Stability against breakup of a biexciton with hole masses 3 and 1 and electron mass 5

Four point charges move in continuous three-dimensional space, with H = Σ pᵢ²/2mᵢ + Σᵢ<ⱼ qᵢqⱼ/rᵢⱼ and ħ = 1. Particles 1 to 4 have charges −1, −1, +1, +1 and masses 5, 5, 3, 1. E is the bottom of the spectrum, at zero total momentum, with identical particles symmetric in space. Labels such as 13 name groups of particles. Is there a bound state, and by how much?

All bounds are rounded outwards (lower ones down, upper ones up), with T and the required −V rounded up. Percentages come from the printed numbers and, except the first trial function's, are rounded down.

By the HVZ theorem the continuum starts at the lowest breakup into two fragments. A trial energy proves binding only against lower bounds on those. A fragment with no attraction counts as 0, and a pair with attraction −g/r and ν = 1/mᵢ + 1/mⱼ has −g²/(2ν). Triples are bounded below by a verified local energy (Barta) or by their pairs. Upper bounds come from Gaussians or from their own breakups. Rounded outwards:
13, 23: g = 1, ν = 8/15, energy −0.9375
14, 24: g = 1, ν = 1.2, energy [−0.41667, −0.41666]
123: [−0.99617, −0.98874], at least 5.4% below its pair 13
124: [−0.45247, −0.45077], at least 8.1% below its pair 14
134, 234: [−0.93900, −0.93750], not shown to be below its pair 13

The breakups, up to symmetry, are:
fragments | their charges | energy
13 + 24 | 0, 0 | [−1.35417, −1.35416]
123 + 4 | −1, +1 | [−0.99617, −0.98874]
134 + 2 | +1, −1 | [−0.93900, −0.93750]
124 + 3 | −1, +1 | [−0.45247, −0.45077]
12 + 34 | −2, +2 | 0
The lowest is 13 + 24.

A first trial function is exp(−Σ aᵢⱼrᵢⱼ²), with a₁₃ = a₂₃ = 0.44, a₁₄ = a₂₄ = 0.083 and the rest zero. Its kinetic energy is (3/2)Σaν ≈ (3/2)(2 × 0.44 × 8/15 + 2 × 0.083 × 1.2) ≈ 1.003. Each ⟨1/r⟩ is √(8/(πΩ)), where Ω is the pair's resistance in a network of conductances aᵢⱼ: Ω₁₂ = 3.824, Ω₁₃ = Ω₂₃ = 2.092, Ω₁₄ = Ω₂₄ = 6.980, Ω₃₄ = 7.160. The potential energy is 0.8160 − 2 × 1.103 − 2 × 0.6040 + 0.5964 ≈ −2.002. The total, about −0.999, is 26% short of −1.35417.

Sums of such Gaussians, symmetrized and with every aᵢⱼ locally optimized as a random search adds terms, under a growing cap on their widths, give in ball arithmetic the upper bounds U. Margins are relative, and rounded down.
Gaussians | U | margin below −1.35417 | seconds
1 | −1.167 | −13.9% | 0.02
3 | −1.329 | −1.86% | 0.08
8 | −1.386 | 2.35% | 0.3
20 | −1.40729 | 3.92% | 1.1
60 | −1.41131 | 4.21% | 3.2
200 | −1.41166 | 4.24% | 13

U first passes −1.35417 with eight Gaussians. The system is bound, by at least 0.0574. A separate splitting of H into triples gives E ≥ −1.5952, so the binding energy is at most 0.242.

In the last trial state (⟨1/r⟩ is rounded so as to raise the energy, and ⟨r⟩ is uncertified):
pairs | qᵢqⱼ | ⟨1/r⟩ | ⟨r⟩ | ⟨r⟩ of the pair alone
12 | +1 | 0.67612 | 1.90 | –
13, 23 | −1 | 1.3242 | 1.32 | 0.800
14, 24 | −1 | 0.70029 | 2.11 | 1.80
34 | +1 | 0.54969 | 2.42 | –
Its potential energy is thus V ≤ −2.8231, and its kinetic energy is found to be T ≤ 1.1539/m₁ + 1.1539/m₂ + 1.7920/m₃ + 0.35279/m₄. For other masses the same state, best dilated, gives E ≤ −V²/(4T). That proves binding if it's below each breakup whose fragments don't have opposite charges, since a 1/r tail binds any that do. For example:
change | T | E ≤ | those breakups ≥ | verdict
m₁ × 0.8 | 1.4694 | −1.3559 | −1.3375 (14 + 23) | bound
m₁ × 1.25 | 1.3656 | −1.4590 | −1.4302 (13 + 24) | bound
m₃ × 0.8 | 1.5611 | −1.2763 | −1.2275 (13 + 24) | bound
m₃ × 1.25 | 1.2923 | −1.5418 | −1.4881 (13 + 24) | bound
m₄ × 0.8 | 1.4999 | −1.3284 | −1.2824 (13 + 24) | bound
m₄ × 1.25 | 1.3412 | −1.4855 | −1.4375 (13 + 24) | bound
m₁ and m₂ × 0.8 | 1.5271 | −1.3047 | −1.2572 (13 + 24) | bound
m₁ and m₂ × 1.25 | 1.3194 | −1.5101 | −1.4446 (13 + 24) | bound
At the original masses it's enough that −V ≥ 2.7653 > √(4 × 1.4117 × 1.35417). The repulsions add up to at most 1.226 and can only raise thresholds, so they could all be 4.7% stronger.

Suppose that only one level of the trial state's symmetry lay below ρ = −1.35417, which isn't proved. With the state's variance of 0.0400 and ρ − U ≥ 0.0574, Temple's inequality would give E ≥ −1.411661 − 0.0400/0.0574 ≥ −2.109, no better than −1.5952. A further calculation, which weights the residual by the inverse kinetic energy (Lehmann and Goerisch), would give −1.412328. Without the hypothesis, this shows only that some level lies between that value and ρ.